BeB⁸⁺ at a bond length of 4, lowest π state: a lower bound from the local energy, built term by term

An electron moves around two fixed nuclei on the z axis: A, of charge 5, at z = −2, and B, of charge 4, at z = 2. The boron nucleus is A, not B. The electron's distances are a from A and b from B. E is the lowest level with angular momentum 1 about the z axis. In atomic units, without the constant Coulomb energy between A and B,
  H = −∇²/2 + V, with V = −5/a − 4/b.
A large variational calculation gives E ≈ −4.11764 (computed), and the continuum for this symmetry starts at 0. The task is to prove a lower bound without a basis set.

Use the prolate spheroidal coordinates λ = (a + b)/4 and μ = (a − b)/4, and let p = λ² − μ², so that λ ≥ 1, −1 ≤ μ ≤ 1 and V = μ/(2p) − 9λ/(2p). The lowest state is unique and has no nodes beyond those that its symmetry forces, so it is χ times a function of λ and μ, where χ = x + iy. As ∇²χ = 0, ∇²(χf) = χΔf, where Δf = ∇²f + 2∇χ·∇f/χ. Then
  |∇λ|² = (λ² − 1)/(4p), |∇μ|² = (1 − μ²)/(4p), ∇λ·∇μ = 0, Δλ = λ/p, Δμ = −μ/p.

The local energy of φ = χ exp(−S) is
  W = Hφ/φ = V + ΔS/2 − |∇S|²/2.
For any state ψ of this form, integration by parts gives ⟨ψ|H − W|ψ⟩ = ∫|∇ψ − ψ∇φ/φ|²/2 ≥ 0, so E ≥ inf W (Barta's inequality). Here S must be finite inside the region. It may have cusps, but no kink across a surface, which would add a delta function to W. W is concave in the coefficients of S, so optimizing them is a convex problem with one constraint for each configuration, and only a few constraints are active. Adding a multiple of f to S changes W at the rate Δf/2 − ∇S·∇f. It can raise the best bound by at most its coefficient times the sum of these rates, weighted by the active constraints' Lagrange multipliers. Limits are for ε → 0⁺. Where W diverges, the constraint is that its leading coefficient is not negative, and the rates are those of that coefficient. The rates use the printed coefficients. Multipliers and optimized values are only computed. The multipliers add up to 1, apart from those where W diverges, and negligible ones are left out. “Proved” means that W ≥ the bound, with its denominators cleared, was verified rigorously for all configurations by Bernstein subdivision. Proved bounds are rounded down, and the gaps and their percentages come from the bounds and E as printed.

Start with S = αλ + βμ, for which
  W = −α²(λ² − 1)/(8p) − β²(1 − μ²)/(8p) + (α − 9)λ/(2p) + (1 − β)μ/(2p).
With β = 1 and α = 9, E ≥ −10.2 is proved, which leaves a gap of 6.1 to the computed E.
At the optimum, the active constraints are:
  (1) λ = 1.5, μ = 1 (on the axis, 1.0 from B): W = −α²/8 + 3α/5 − 2β/5 − 5, multiplier 1
  (2) λ = 1, μ = ε − 1 (at A): εW → α/4 + β/4 − 5/2, multiplier 4.1
  (3) λ = 1 + ε, μ = 1 (at B): εW → α/4 − β/4 − 2, multiplier 2.5
Constraint (1) lies on μ = 1, where
  W = −α²/8 + (1 − β)/(2(λ² − 1)) + (α − 9)λ/(2(λ² − 1)).

Each new term comes from a scan of simple ones, with constants sized from the variational wave function. Every candidate in turn is added, with all the coefficients roughly optimized, and one is picked by how much of the gap it closes, with a penalty for a long Δf. The other candidates shown are sampled afterwards, favouring those that gain, but leaving out any that beat it or nearly tie. Pairs of the candidates shown are tried too, though some may be skipped. A pair is kept only if it looks clearly better than those tried that include the term picked and have no tiny coefficient. The search also tries dropping a term that it added earlier, or changing any constant in it. These tries are reported only when they are adopted.

Round 1. About 25 candidates are tried for a term γf, including these:
  f = μ⁴/λ², Δf = 3(2μ²/λ² − μ⁴/λ⁴ − 5μ⁴/λ²)/(2p).
  f = μ²/(2 + μ²), Δf = (2 − 13μ² − μ⁴)/((2 + μ²)³(λ² − μ²)).
  f = μ³, Δf = 3(μ − 3μ³)/(2p).
  f = μ²/(3 + λ), Δf = (2(1 − 5μ²)/(3 + λ) − 4λμ²/(3 + λ)² + 2μ²(λ² − 1)/(3 + λ)³)/(4p).
  f = 1/(3 − μ), Δf = (2(1 − μ²)/(3 − μ)³ − 4μ/(3 − μ)²)/(4p).
  f = μ/λ, Δf = −(μ/λ³ + 3μ/λ)/(2p).
  f = 1/λ, Δf = −(1/λ³ + 1/λ)/(2p).
With all the coefficients optimized again:
  f | rates at (1), (2), (3) | weighted sum | best γ | bound
  μ⁴/λ² | 0.41, −1.5, −1.5 | −9.5 | −1.8 | −4.96
  μ²/(2 + μ²) | −0.18, −0.11, −0.11 | −0.91 | −8.5 | −4.26
  μ³ | −1.2, 0.75, −0.75 | 0 | no gain (meaning under about 1% of what is left to gain)
  μ²/(3 + λ) | −0.094, −0.14, −0.14 | −1.0 | −8.9 | −4.34
  1/(3 − μ) | −0.1, 0.016, −0.063 | −0.19 | −44 | −4.19
  μ/λ | 0.54, 0.5, −0.5 | 1.3 | no gain
  1/λ | 0.81, −0.25, −0.25 | −0.84 | no gain
Keep 1/(3 − μ), so that S = αλ + βμ + γ/(3 − μ).
With γ = −45, β = 7.8 and α = 5.22, E ≥ −4.196 is proved, which leaves a gap of 0.078.
At the optimum, the active constraints are:
  (1) λ = 1.21, μ = −0.82 (0.78 from A): multiplier 0.97
  (2) λ = 1.21, μ = 0.9 (0.62 from B): multiplier 0.03

Round 2. About 20 candidates are tried for a term δf, including these:
  f = λ², Δf = (5λ² − 1)/(2p). It makes ε²W → −δ²/2 at λ = 1/ε + 1, μ = 0, so δ = 0.
  f = μ⁴/λ².
  f = μ²/(0.5 + μ²), Δf = (1 − 11μ² − 2μ⁴)/((1 + 2μ²)³(λ² − μ²)).
  f = μ/(0.5 + λ), Δf = (−4μ/(0.5 + λ) − 4λμ/(0.5 + λ)² + 2μ(λ² − 1)/(0.5 + λ)³)/(4p).
  f = μ³.
Two more from the sample are left out, because their weighted sums of rates are unreliable.
With all the coefficients optimized again:
  f | rates at (1), (2) | weighted sum | best δ | bound
  μ⁴/λ² | 0.33, −0.62 | 0.30 | 0.062 | −4.174
  μ²/(0.5 + μ²) | −0.067, −0.30 | −0.074 | −0.80 | −4.143
  μ/(0.5 + λ) | −0.0067, −0.27 | −0.015 | −0.26 | −4.190
  μ³ | −0.19, −1.1 | −0.22 | −0.18 | −4.151
Keep μ²/(0.5 + μ²), so that S = αλ + βμ + γ/(3 − μ) + δμ²/(0.5 + μ²).
With δ = −0.8, γ = −39, β = 6.99 and α = 5.18, E ≥ −4.144 is proved, which leaves a gap of 0.026.
At the optimum, the active constraints are:
  (1) λ = 1.212, μ = −0.86 (0.70 from A): multiplier 0.788
  (2) λ = 1.21, μ = −0.45 (1.5 from A): multiplier 0.21
  (3) λ = 1.2, μ = 0.92 (0.56 from B): multiplier 0.002

Round 3. About 18 candidates are tried for a term ηf, including these:
  f = ln(2 + λ − μ), Δf = (4(λ + μ)/(2 + λ − μ) + (μ² − λ²)/(2 + λ − μ)²)/(4p).
  f = 1/λ.
  f = λ². It makes ε²W → −η²/2 at λ = 1/ε + 1, μ = 0, so η = 0.
  f = μ⁴/λ².
Two more from the sample are left out, because their weighted sums of rates are unreliable.
With all the coefficients optimized again:
  f | rates at (1), (2), (3) | weighted sum | best η | bound
  ln(2 + λ − μ) | −0.0471, 0.135, 0.269 | −0.0082 | −1.4 | −4.1393
  1/λ | 0.091, 0.050, 0.072 | 0.082 | 0.20 | −4.1273
  μ⁴/λ² | 0.12, 0.27, −0.96 | 0.15 | 0.025 | −4.1395
Keep 1/λ, so that S = αλ + βμ + γ/(3 − μ) + δμ²/(0.5 + μ²) + η/λ.
With η = 0.2, δ = −0.8, γ = −39, β = 6.98 and α = 5.322, E ≥ −4.1278 is proved, which leaves a gap of 0.010.
At the optimum, the active constraints are:
  (1) λ = 1.282, μ = −0.86 (0.84 from A): multiplier 0.657
  (2) λ = 1.282, μ = −0.45 (1.7 from A): multiplier 0.25
  (3) λ = 1, μ = −0.86 (between A and B, 0.28 from A): multiplier 0.09
  (4) λ = 1.3, μ = 0.92 (0.76 from B): multiplier 0.003
Constraint (3) lies on λ = 1, where
  W = (α − η − 9)/(2(1 − μ²)) + (1 − β)μ/(2(1 − μ²)) − δμ²/((1 − μ²)(0.5 + μ²)) + δμ⁴/((1 − μ²)(0.5 + μ²)²) − γμ/(2(1 − μ²)(3 − μ)²) + δ/(4(0.5 + μ²)) − 5δμ²/(4(0.5 + μ²)²) + δμ⁴/(0.5 + μ²)³ + γ/(4(3 − μ)³) − (β + 2δμ/(0.5 + μ²) − 2δμ³/(0.5 + μ²)² + γ/(3 − μ)²)²/8.

Round 4. Try other constants in the term 1/(3 − μ), written as 1/(1 + k − μ):
  k = 0.3: −4.5532
  k = 1: −4.1242
  k = 5: −4.1339
Keep k = 1, so that S = αλ + βμ + γ/(2 − μ) + δμ²/(0.5 + μ²) + η/λ.
With η = 0.2, δ = −0.42, γ = −11.1, β = 5.934 and α = 5.319, E ≥ −4.1246 is proved, which leaves a gap of 0.0070.

So far, S = 5.319λ + 5.934μ − 11.1/(2 − μ) − 0.42μ²/(0.5 + μ²) + 0.2/λ
gives E ≥ −4.1246. The gap is 0.11% of the first one, and 0.17% of the binding energy. Optimized, all the terms give −4.1242, and leaving out one that was added earlier would give:
  without 1/(2 − μ): −5.80
  without μ²/(0.5 + μ²): −4.151

The search went further. Those steps are left out, as each gained little or was not proved, but they did lead to a better bound. The best one proved is E ≥ −4.124, which leaves a gap of 0.0064, and comes from
  S = 5.318λ + 5.9945μ − 11.34/(2 − μ) − 0.4μ²/(0.5 + μ²) + 0.2/λ − 0.015 ln(2 − μ²).